A moment hierarchy for spins 3/2 on a ring of 7 diamonds

All 21 sites have spin s = 3/2. H = Σ J Sᵢ·Sⱼ over 35 bonds:
J = 1 on the path 1–2–…–21, 1–3, 1–20, 1–21, 2–4, 4–6, 5–7, 7–9, 8–10, 10–12, 11–13, 13–15, 14–16, 16–18, 17–19, 19–21
It has 4.4×10¹² states and 1792 site symmetries. Enclose its ground-state energy E₀.

Bounds are rounded outwards (lower ones down, upper ones up). Gaps and percentages come from the printed bounds.

Luttinger–Tisza. As a matrix, J + diag(μ) ⪰ 0 for μ = 4 on {1,4,7,10,13,16,19} and 1 on {2,3,5,6,8,9,11,12,14,15,17,18,20,21}. Then H + ½Σ μSᵢ² is a sum of squares, and E₀ ≥ −½Σ μ s(s+1) = −½(7×4×3.75 + 14×1×3.75) ≥ −78.750. With s² instead, unentangled states have ⟨H⟩ ≥ −47.250.

Or split H into solvable pieces and their symmetry images, and add up the minima. S(A) sums the spins on the sites A:
  0.5 S₁·S(2,3,20,21) ≥ −0.5×(3/2)×(6 + 1) = −5.25 [7 images]
  0.25 S(1,2,3)² ≥ 0.25×(1/2)×(3/2) = 0.1875 [14 images]
Pairs in several pieces get their full J: 2×0.5 = 1 on 1–2, 2–3 (and pairs equivalent by symmetry). Subtract the squares' s(s+1) terms, 10.5×3.75 = 39.375. So E₀ ≥ −7×5.25 + 14×0.1875 − 39.375 = −73.5. Luttinger–Tisza's optimum would make 0.5 S₁·S(2,3,20,21) ≈ −7.5, below its minimum.

Matrix-product states of spin 21/2 keeping 10, 30, 100 and 300 multiplets (14 s) certify E₀ ≤ −56.416, −56.569, −56.573 and −56.572. From below, minimize ⟨H⟩ over moments that obey ⟨O†O⟩ ≥ 0 for O in a growing span of operators, and two commutator conditions that any ground state meets. Quadratics are Sᵢ·Sⱼ, Sᵢ×Sⱼ and the symmetric traceless tensors SᵢᵃSⱼᵇ (also with i = j). Gaps are relative to the best trial energy, −56.573:
  the identity and the 21 spins, which is Luttinger–Tisza with the best μ (11 moments, <0.1 s): E₀ ≥ −78.750, gap 39%
  + quadratics on the 35 bonds (88 moments, 0.1 s): E₀ ≥ −58.806, gap 3.9%
  + quadratics on 70 pairs within distance 2 (172 moments, 0.2 s): E₀ ≥ −57.971, gap 2.5%
  + quadratics on all 210 pairs (450 moments, 1 s): E₀ ≥ −57.782, gap 2.1%
  + ⟨[H, Sᵢ·Sⱼ×Sₖ]⟩ = 0 (450 moments, 0.6 s): E₀ ≥ −57.751, gap 2.1%
  + ⟨[O†, [H, O]]⟩ ≥ 0 (450 moments, 2 s): E₀ ≥ −57.685, gap 2.0%
  + Sᵢ(Sⱼ·Sₖ) and Sᵢ·Sⱼ×Sₖ on connected sites (866 moments, 3 s): E₀ ≥ −57.286, gap 1.3%
So −2.7280 ≤ E₀/21 ≤ −2.6939. Entanglement gains at least −47.25 + 56.573 = 9.323, and the enclosure's width, 0.713, is 7.6% of that.

The quadratics gain 20.968 in reaching −57.782. That bound falls to −59.970 (10% of the gain lost) without Sᵢ·Sⱼ, falls to −70.132 (59% of the gain lost) without Sᵢ×Sⱼ and falls to −57.809 (under 1% of the gain lost) without the tensors.

Uncertified mean ⟨Sᵢ·Sⱼ⟩ in the last relaxation (trial state in brackets), for 182 of the 210 pairs:
  distance 1: −2.25 (−2.58) on 28 pairs like 1–2, 0.82 (2.25) on 7 pairs like 2–3
  distance 2: 1.97 (1.99) on 7 pairs like 1–4, 1.52 (2.12) on 28 pairs like 2–5
  distance 3: −1.58 (−1.90) on 28 pairs like 1–5
  distance 4: 1.62 (1.68) on 7 pairs like 1–7, 1.37 (1.96) on 28 pairs like 2–8
  distance 5: −1.44 (−1.77) on 28 pairs like 1–8
  distance 6: 1.52 (1.60) on 7 pairs like 1–10
  distance 7: −1.41 (−1.74) on 14 pairs like 1–11
The pieces' gap of 30% arises as the trial state's unrounded correlations give 0.5 S₁·S(2,3,20,21) ≈ −5.17 against −5.25 and 0.25 S(1,2,3)² ≈ 1.4 against 0.1875.

With ⟨H⟩ at most the trial energy, quadratics and commutators certify that in any ground state ⟨Sᵢ·Sⱼ⟩, averaged over the 7 pairs like 2–3, is in [−0.76, 2.25], which leaves its sign open. Likewise 17.3 ≤ S(S+1) ≤ 122.2, so the total spin is between 9/2 and 21/2.